Testing a local energy checked on a grid for a well between two plateaus

(a) A particle on the line has H = −d²/dx² + V with V = 9 tanh⁴x + 4 tanh²x + tanh x (ħ²/2m = 1). E₀ is its lowest energy. Put t = tanh x ∈ (−1, 1), so that t′ = 1 − t² and V = 9t⁴ + 4t² + t, which tends to 12 on the left and 14 on the right. Let C be the least value of Hξ/ξ at t = −1/2, 0 and 1/2, where ξ > 0 has −ξ′/ξ = 2t + 1/4. Prove or refute the claim E₀ ≥ C.
(b) A particle on the line has H = −d²/dx² + V with V = 9 tanh⁴x + 8 tanh²x + tanh x (ħ²/2m = 1). Put t = tanh x ∈ (−1, 1), so that t′ = 1 − t² and V = 9t⁴ + 8t² + t, which tends to 16 on the left and 18 on the right. Let C be the least value of Hξ/ξ at t = −1/2, 0 and 1/2, where ξ > 0 has −ξ′/ξ = 8t/3 + 1/6. The rest is as in (a).
(c) A particle on the line has H = −d²/dx² + V with V = 9 tanh⁴x + 12 tanh²x + tanh x (ħ²/2m = 1). Put t = tanh x ∈ (−1, 1), so that t′ = 1 − t² and V = 9t⁴ + 12t² + t, which tends to 20 on the left and 22 on the right. Let C be the least value of Hξ/ξ at t = −1/2, 0 and 1/2, where ξ > 0 has −ξ′/ξ = 10t/3 + 1/6. The rest is as in (a).

Bounds are rounded outwards (lower ones down, upper ones up), and in the proof C is rounded towards E₀. Gaps and percentages come from the rounded numbers as printed.

(a) The local energy is 9t⁴ + 4t² + t + (2 − 2t²) − (4t² + t + 1/16) = 9t⁴ − 2t² + 31/16, with the values
  t = −1/2: 9/16 − 1/2 + 31/16 = 2
  t = 0: 31/16
  t = 1/2: 9/16 − 1/2 + 31/16 = 2
so C = 31/16 < 1.938. But at t = −1/3 it is 1/9 − 2/9 + 31/16 = 263/144, which is lower, so Barta's inequality with ξ does not give C.

For real W(x), integrating ‖ψ′ + Wψ‖² by parts gives H = A†A + U, with A = d/dx + W and U = V + W′ − W². As A†A ≥ 0, E₀ ≥ inf U, and a number lies under U if the difference can be written with no negative term. With W = kt³ + bt + a, U = −k²t⁶ + (−2bk − 3k + 9)t⁴ − 2akt³ + (−b² − b + 3k + 4)t² + (1 − 2ab)t + b − a², and inf U is largest near a = 0.207, b = 2.26 and k = 0.974. For W = t³ + 56t/25 + 1/5,
  W′ = −3t⁴ + 19t²/25 + 56/25 and W² = t⁶ + 112t⁴/25 + 2t³/5 + 3136t²/625 + 112t/125 + 1/25
  U = −t⁶ + 38t⁴/25 − 2t³/5 − 161t²/625 + 13t/125 + 11/5
  U − 1354/625 = (1 − t)[(t + 3/10)²[(t − 2/5)²(t + 6/5) + (81/500 − t/20)] + (17t/10000 + 87/50000)] ≥ 0
so E₀ ≥ 1354/625 > 2.166. That exceeds C, so the claim is true here.

Upper bound. The mean energy of any trial state is at least E₀. Take ψ = φ = e^(−x/8) (sech x)^(21/8), so that ψ′/φ = −21t/8 − 1/8. Averaging over the normalized φ², (n + 21/4)⟨tⁿ⁺¹⟩ = n⟨tⁿ⁻¹⟩ − (1/4)⟨tⁿ⟩, so ⟨t⟩ = −1/21, ⟨t²⟩ = 17/105 and ⟨t⁴⟩ = 181/3045. Then
  kinetic = ⟨441t²/64 + 21t/32 + 1/64⟩ = 357/320 − 1/32 + 1/64 = 11/10
  potential = ⟨9t⁴ + 4t² + t⟩ = 543/1015 + 68/105 − 1/21 = 1152/1015
and E₀ ≤ 11/10 + 1152/1015 = 4537/2030 < 2.235.

So 2.166 ≤ E₀ ≤ 2.235, a gap of 3.0% of the zero-point energy (2.28). Numerically (uncertified) E₀ ≈ 2.2230. On the same scale the lower bound misses it by 2.5%, and the upper by 0.53%. C = 1.9375 lies below the numerical E₀ by 13% of that scale.

(b) The local energy is 9t⁴ + 8t² + t + (8/3 − 8t²/3) − (64t²/9 + 8t/9 + 1/36) = 9t⁴ − 16t²/9 + t/9 + 95/36, with the values
  t = −1/2: 9/16 − 4/9 − 1/18 + 95/36 = 389/144
  t = 0: 95/36
  t = 1/2: 9/16 − 4/9 + 1/18 + 95/36 = 45/16
so C = 95/36 < 2.6389. But at t = −1/3 it is 1/9 − 16/81 − 1/27 + 95/36 = 815/324, which is lower, so Barta's inequality with ξ does not give C.

With W = kt³ + bt + a, U = −k²t⁶ + (−2bk − 3k + 9)t⁴ − 2akt³ + (−b² − b + 3k + 8)t² + (1 − 2ab)t + b − a², and inf U is largest near a = 0.169, b = 2.84 and k = 0.886. For W = 5t³/6 + 17t/6 + 1/6,
  W′ = −5t⁴/2 − t²/3 + 17/6 and W² = 25t⁶/36 + 85t⁴/18 + 5t³/18 + 289t²/36 + 17t/18 + 1/36
  U = −25t⁶/36 + 16t⁴/9 − 5t³/18 − 13t²/36 + t/18 + 101/36
  U − 277/100 = (t + 3/10)²[(t − 2/5)²[(1 − t)(25t/36 + 5/6) + 209/288] + t²/32 + 1/5760] + (t + 1)(t/128 + 11/900) + 833/960000 ≥ 0
so E₀ ≥ 277/100 = 2.77. That exceeds C, so the claim is true here.

Upper bound. Take ψ = φ = e^(−x/6) (sech x)^(19/6), so that ψ′/φ = −19t/6 − 1/6. Averaging over the normalized φ², (n + 19/3)⟨tⁿ⁺¹⟩ = n⟨tⁿ⁻¹⟩ − (1/3)⟨tⁿ⟩, so ⟨t⟩ = −1/19, ⟨t²⟩ = 29/209 and ⟨t⁴⟩ = 331/7315. Then
  kinetic = ⟨361t²/36 + 19t/18 + 1/36⟩ = 551/396 − 1/18 + 1/36 = 15/11
  potential = ⟨9t⁴ + 8t² + t⟩ = 2979/7315 + 232/209 − 1/19 = 974/665
and E₀ ≤ 15/11 + 974/665 = 20689/7315 < 2.8283.

So 2.7700 ≤ E₀ ≤ 2.8283, a gap of 2.0% of the zero-point energy (2.85). Numerically (uncertified) E₀ ≈ 2.82333. On the same scale the lower bound misses it by 1.9%, and the upper by 0.17%. C ≈ 2.63889 lies below the numerical E₀ by 6.5% of that scale.

(c) The local energy is 9t⁴ + 12t² + t + (10/3 − 10t²/3) − (100t²/9 + 10t/9 + 1/36) = 9t⁴ − 22t²/9 − t/9 + 119/36, with the values
  t = −1/2: 9/16 − 11/18 + 1/18 + 119/36 = 53/16
  t = 0: 119/36
  t = 1/2: 9/16 − 11/18 − 1/18 + 119/36 = 461/144
so C = 461/144 < 3.202. But at t = 1/3 it is 1/9 − 22/81 − 1/27 + 119/36 = 1007/324, which is lower, so Barta's inequality with ξ does not give C.

With W = kt³ + bt + a, U = −k²t⁶ + (−2bk − 3k + 9)t⁴ − 2akt³ + (−b² − b + 3k + 12)t² + (1 − 2ab)t + b − a², and inf U is largest near a = 0.145, b = 3.36 and k = 0.817. For W = 5t³/6 + 10t/3 + 7/48,
  W′ = −5t⁴/2 − 5t²/6 + 10/3 and W² = 25t⁶/36 + 50t⁴/9 + 35t³/144 + 100t²/9 + 35t/36 + 49/2304
  U = −25t⁶/36 + 17t⁴/18 − 35t³/144 + t²/18 + t/36 + 7631/2304
  U − 33/10 = (t + 1/10)²[(t − 1/5)²[(1 − t)(25t/36 + 5/6) + 1/16] + (1387/14400 − 47t/720)] + (203t/36000 + 967/90000) ≥ 0
so E₀ ≥ 33/10 = 3.3. That exceeds C, so the claim is true here.

Upper bound. Take ψ = φ = e^(−x/6) (sech x)^(11/3), so that ψ′/φ = −11t/3 − 1/6. Averaging over the normalized φ², (n + 22/3)⟨tⁿ⁺¹⟩ = n⟨tⁿ⁻¹⟩ − (1/3)⟨tⁿ⟩, so ⟨t⟩ = −1/22, ⟨t²⟩ = 67/550 and ⟨t⁴⟩ = 2443/68200. Then
  kinetic = ⟨121t²/9 + 11t/9 + 1/36⟩ = 737/450 − 1/18 + 1/36 = 161/100
  potential = ⟨9t⁴ + 12t² + t⟩ = 21987/68200 + 402/275 − 1/22 = 118583/68200
and E₀ ≤ 161/100 + 118583/68200 = 45677/13640 < 3.349.

So 3.300 ≤ E₀ ≤ 3.349, a gap of 1.5% of the zero-point energy (3.37). Numerically (uncertified) E₀ ≈ 3.3447. On the same scale the lower bound misses it by 1.3%, and the upper by 0.13%. C ≈ 3.2014 lies below the numerical E₀ by 4.3% of that scale.